Ground-state energy of a 3:2 mixture of point ions with Z = 1 and 2 in 3 dimensions

Classical point ions of the species P and Q, with charges Z = 1 and 2, fill space in the proportions 3:2. The pair energy is Z_i Z_j/r. A rigid background of charge density −1 neutralizes them, so a formula unit takes the volume 7. Bound E₀, the infimum of the energy per formula unit P₃Q₂ over all periodic arrangements, with any cell.

Bounds are rounded outwards (lower ones down, upper ones up). Gaps and other differences come from the printed bounds.

Spread each charge over a ball of radius a. That can only lower the repulsions, and the smeared system's field energy is nonnegative. Undoing the self-energy and the change in the background's attraction leaves −3Z²/(5a) − 2πZa²/5 per particle (Onsager, Lieb and Narnhofer). With one radius for all, the best volume is ΣZ²/ΣZ = 11/7, so a = 0.7212 and E₀ ≥ −13.727 (bounds use the unrounded a). It's better to let each cover just the background that it neutralizes, which gives −0.9Z²/a:
species | a | bound per particle | number
P | 0.62035 | −1.45080 | 3
Q | 0.78159 | −4.60598 | 2
The sum is E₀ ≥ −13.5644.

Neutral crystals can coexist as thick slabs, and their energies add. The table gives Ewald energies per particle. It has the pure crystals and the best compounds tried (overall or for this composition), whose free parameters are tuned within a range.
formula | structure type | if unmixed | change | value, at most
P | bcc | – | – | −1.444230
Q | bcc | – | – | −4.585146
PQ | CsCl | −3.014688 | −0.00043 | −3.015121
PQ₂ | MoSi₂ (c/a = 3.38) | −3.538174 | −0.00038 | −3.538551
P₂Q | MgCu₂ | −2.491202 | −0.0052 | −2.496429
P₂Q | MoSi₂ (c/a = 2.98) | −2.491202 | 0.0017 | −2.489548
The lowest combination with the right composition is (1/2) Q + (3/2) P₂Q, with E ≤ −13.5265. Here P₂Q is Fd-3m (origin choice 1) with a = 3.175, Q at (0, 0, 0), P at (5/8, 5/8, 5/8). This state is 0.0379 above the better smearing bound. Overlaps account (from unrounded values) for 4.9% (P–P), 3.0% (P–Q) and 22.1% (Q–Q), and field energy for the rest.

More generally, replace each pair energy by a smooth h_ij(r) that is no larger. If the matrix of Fourier transforms ĥ_ij(k) is positive semidefinite, the sum of h over all pairs and self-pairs is a sum of squares over k, so keeping k = 0 alone gives E₀ ≥ [Σ n_i n_j ∫(h_ij − v_ij)/7 − Σ n_i h_ii(0)]/2, where n = 3, 2 and v_ij is the true pair energy. A semidefinite program takes h_ij as a Gaussian-smoothed pair energy plus a polynomial in r² times a Gaussian, and interval arithmetic verifies it. Its dual is the relaxed optimum, a set of neighbour shells (uncertified, and counted only above 0.02 neighbours) that no crystal need have. The uniform balls aren't among these functions, which is why a low degree can do worse. The table has the nearest shell of each kind of pair. Gaps are relative to the size of the upper bound.
method | P around P | Q around P | Q around Q | lower bound | gap | seconds (per Gaussian width)
one radius | – | – | – | −13.727 | 1.5% | –
own radii | – | – | – | −13.5644 | 0.28% | –
degree 3 | 13 at 1.17 | 2.22 at 1.33 | 14.6 at 1.50 | −13.5990 | 0.54% | 0.3
degree 7 | 7.95 at 1.14 | 4.42 at 1.30 | 8.86 at 1.45 | −13.5466 | 0.15% | 0.4
degree 15 | 4.63 at 1.14 | 6.86 at 1.29 | 5.73 at 1.45 | −13.5415 | 0.11% | 0.8
degree 25 | 4.5 at 1.13 | 6.96 at 1.29 | 5.6 at 1.45 | −13.5413 | 0.11% | 1.8
So −13.5413 ≤ E₀ ≤ −13.5265. For comparison, Q has 8 Q around Q at 1.37; P₂Q has 6 P around P at 1.12, 6 Q around P at 1.32 and 4 Q around Q at 1.37.

Do the species mix? For one species with Z = 1 at density 1, the same method proves an energy ε of at least −1.44811 per particle. By scaling, a fully separated state, whatever its crystals, has E ≥ Σ n Z^(5/3) ε ≥ −13.5393, and the pure crystals above give E ≤ −13.5029. No trial state here is below −13.5393, so the bounds only show that mixing saves at most 0.0384 per formula unit.